³³S in the d5/2–s1/2–d3/2 shell model with pairing and quadrupole forces, spin 1/2

³³S is modelled as eight protons and nine neutrons outside an inert ¹⁶O core, in the finite basis of the orbits 0d5/2, 1s1/2 and 0d3/2 at ε = 0, 0.9 and 5.1 MeV. They interact only through isovector pairing of time-reversed states, with G = 0.8 MeV (so that a J = 0 pair in one orbit gains (j + ½)G), and the force −0.4 MeV·(r₁r₂/b²)² P₂(cos θ₁₂) between distinct nucleons, for oscillator orbitals of length b. Bound E, the lowest of the 1,089 levels with spin I = 1/2.

Bounds are rounded outwards (lower ones down, upper ones up). Gaps come from the printed numbers, and each set of other percentages is rounded to sum to 100%, counting any unlisted rest.

Diagonal elements of the interaction V, in MeV:
d5/2–d5/2, J = 0…5: −3.52, −0.74, −0.11, 0.46, 0.56, −0.40
d5/2–s1/2, J = 2, 3: 0.16, −0.80 (T = 0) and −0.16, 0.80 (T = 1)
d5/2–d3/2, J = 1…4: −0.87, 0.30, 0.43, −0.40 (T = 0) and −0.70, −0.08, 0.80, −0.16 (T = 1)
s1/2–s1/2, J = 0, 1: −0.80, 0
s1/2–d3/2, J = 1, 2: −0.80, −0.16 (T = 0) and 0.80, 0.16 (T = 1)
d3/2–d3/2, J = 0…3: −2.58, −0.20, 0.59, −0.20
Between J = 0 pairs in d5/2, s1/2, d3/2, V ≈ [−3.52, −2.77, −2.30; −2.77, −0.80, −2.26; −2.30, −2.26, −2.58].

Average over all determinants of protons (d5/2)⁶ (s1/2)², neutrons (d5/2)⁶ (s1/2)² (d3/2)¹. Pair counts times means of the unrounded V, isospin 0 then 1, are 21·(−0.160) + 45·0.064 for d5/2–d5/2, 12·(−0.400) + 36·0.400 for d5/2–s1/2, 3·(−0.070) + 9·0.070 for d5/2–d3/2, 3·0 + 3·(−0.800) for s1/2–s1/2 and 1·(−0.400) + 3·0.400 for s1/2–d3/2. With Σε = 8.7, this centroid, taken without regard to spin, is 16.64.

H is the sum over 136 pairs of V + (ε₁ + ε₂)/16, whose lowest eigenvalues, with their (J, T), are at least −7.143 (0, 1), −2.424 (1, 0), −1.769 (3, 0) and −1.658 (2, 1). So E ≥ 136·(−7.143) ≥ −971.45. By Sasaki's bound one pair state holds at most (17 − 1)/2 = 8 pairs, so filling the multiplets gives E ≥ 24·(−7.143) + 24·(−2.424) + 56·(−1.769) + 32·(−1.658) ≥ −381.73.

Minimizing ⟨H⟩ over two-body density matrices that obey necessary conditions gives a lower bound. Coupled to good angular momentum, the matrix has 63 entries, with ⟨I²⟩ = 3/4 and ⟨T²⟩ ≥ 3/4. D, Q and G require ⟨O†O⟩ ≥ 0 for O = aa, a†a† and a†a, and T1 and T2 require ⟨O†O + OO†⟩ ≥ 0 for a†a†a† and a†a†a, in blocks labelled by the rank and isospin of O. Where a row's optimum clearly violates a block not yet imposed, one is named.
conditions | blocks, largest size | E ≥ | gap | violated eigenvalue | time
D | 10, 5 | −598.87 | 7832% | G(1, 0): −22 | 20 ms
DQ | 20, 5 | −67.22 | 981% | G(1, 0): −2.3 | 40 ms
DG | 22, 8 | −16.02 | 321% | Q(1, 0): −0.25 | 60 ms
DQG | 32, 8 | −2.26 | 144% | T2(1/2, 1/2): −0.16 | 70 ms
+T1 | 45, 22 | −2.20 | 143% | T2(1/2, 1/2): −0.10 | 0.1 s
+T2 | 60, 66 | 3.04 | 75% | – | 0.8 s
From above, diagonalization (13,029 states, 5 s) gives 8.88. So 3.04 ≤ E ≤ 8.88 MeV, with the lower bound from the +T2 row, whose own certificate isn't printed. Gaps to that upper bound are shares of 7.76 MeV, the trial state's gain below the centroid.

In the trial state, the DQG certificate's squares make up its gap of 11.14 MeV (G 75%, Q 25%). Of its 12 G blocks, these matter most. Listed, from unrounded values, are the lowest eigenvalue at the DQ optimum, the MeV lost if the block is dropped, its squares' value in the trial state, and the main transitions in its leading square.
block | eigenvalue | loss | value | transitions
(1, 0) | −2.32 | 6.5 | 2.10 | 59% d3/2→d5/2, 15% d5/2→d3/2, 14% s1/2→s1/2
(1, 1) | −0.62 | 2.2 | 2.50 | 50% d3/2→d5/2, 21% s1/2→s1/2, 18% d5/2→d5/2
(3, 0) | −1.37 | 1.8 | 1.07 | 74% d3/2→d3/2, 17% d3/2→d5/2, 5% d5/2→d3/2
(2, 0) | −1.77 | 1.7 | 1.70 | 58% d3/2→d5/2, 15% d5/2→d3/2, 8% s1/2→d5/2
(5, 0) | −0.24 | 0.39 | 0.40 | 100% d5/2→d5/2
(4, 0) | −0.64 | 0.21 | 0.35 | 79% d3/2→d5/2, 21% d5/2→d3/2
(2, 1) | −0.35 | 0.027 | 0.18 | 36% d3/2→d5/2, 33% d3/2→s1/2, 22% s1/2→d5/2

The orbits' occupations (uncertified), and the number of pairs in the fullest J = 0 isotriplet:
optimum | d5/2 | s1/2 | d3/2 | pairs
DQ | 9.04 | 2.15 | 5.81 | 16.05
DQG | 9.88 | 2.52 | 4.60 | 4.34
+T1 | 9.86 | 2.58 | 4.56 | 4.36
+T2 | 10.36 | 2.85 | 3.80 | 3.69
diagonalization | 10.67 | 2.40 | 3.93 | 3.13

The lowest level of each of these spins, with the same H, has these two lower bounds and upper bound:
I | DQG | +T2 | E ≤
1/2 | −2.26 | 3.04 | 8.88
3/2 | −1.80 | 3.39 | 8.71
5/2 | −1.03 | 4.33 | 10.12
7/2 | 0.10 | 5.77 | 13.49
9/2 | 1.61 | 7.70 | 14.59
11/2 | 3.57 | 10.14 | 17.55
13/2 | 6.07 | 13.10 | 19.37
These figures can't order I = 1/2, 5/2, 7/2 or 9/2 against I = 3/2. Above the I = 3/2 level, I = 11/2 lies at 1.43 to 14.16 and I = 13/2 lies at 4.39 to 15.98 MeV.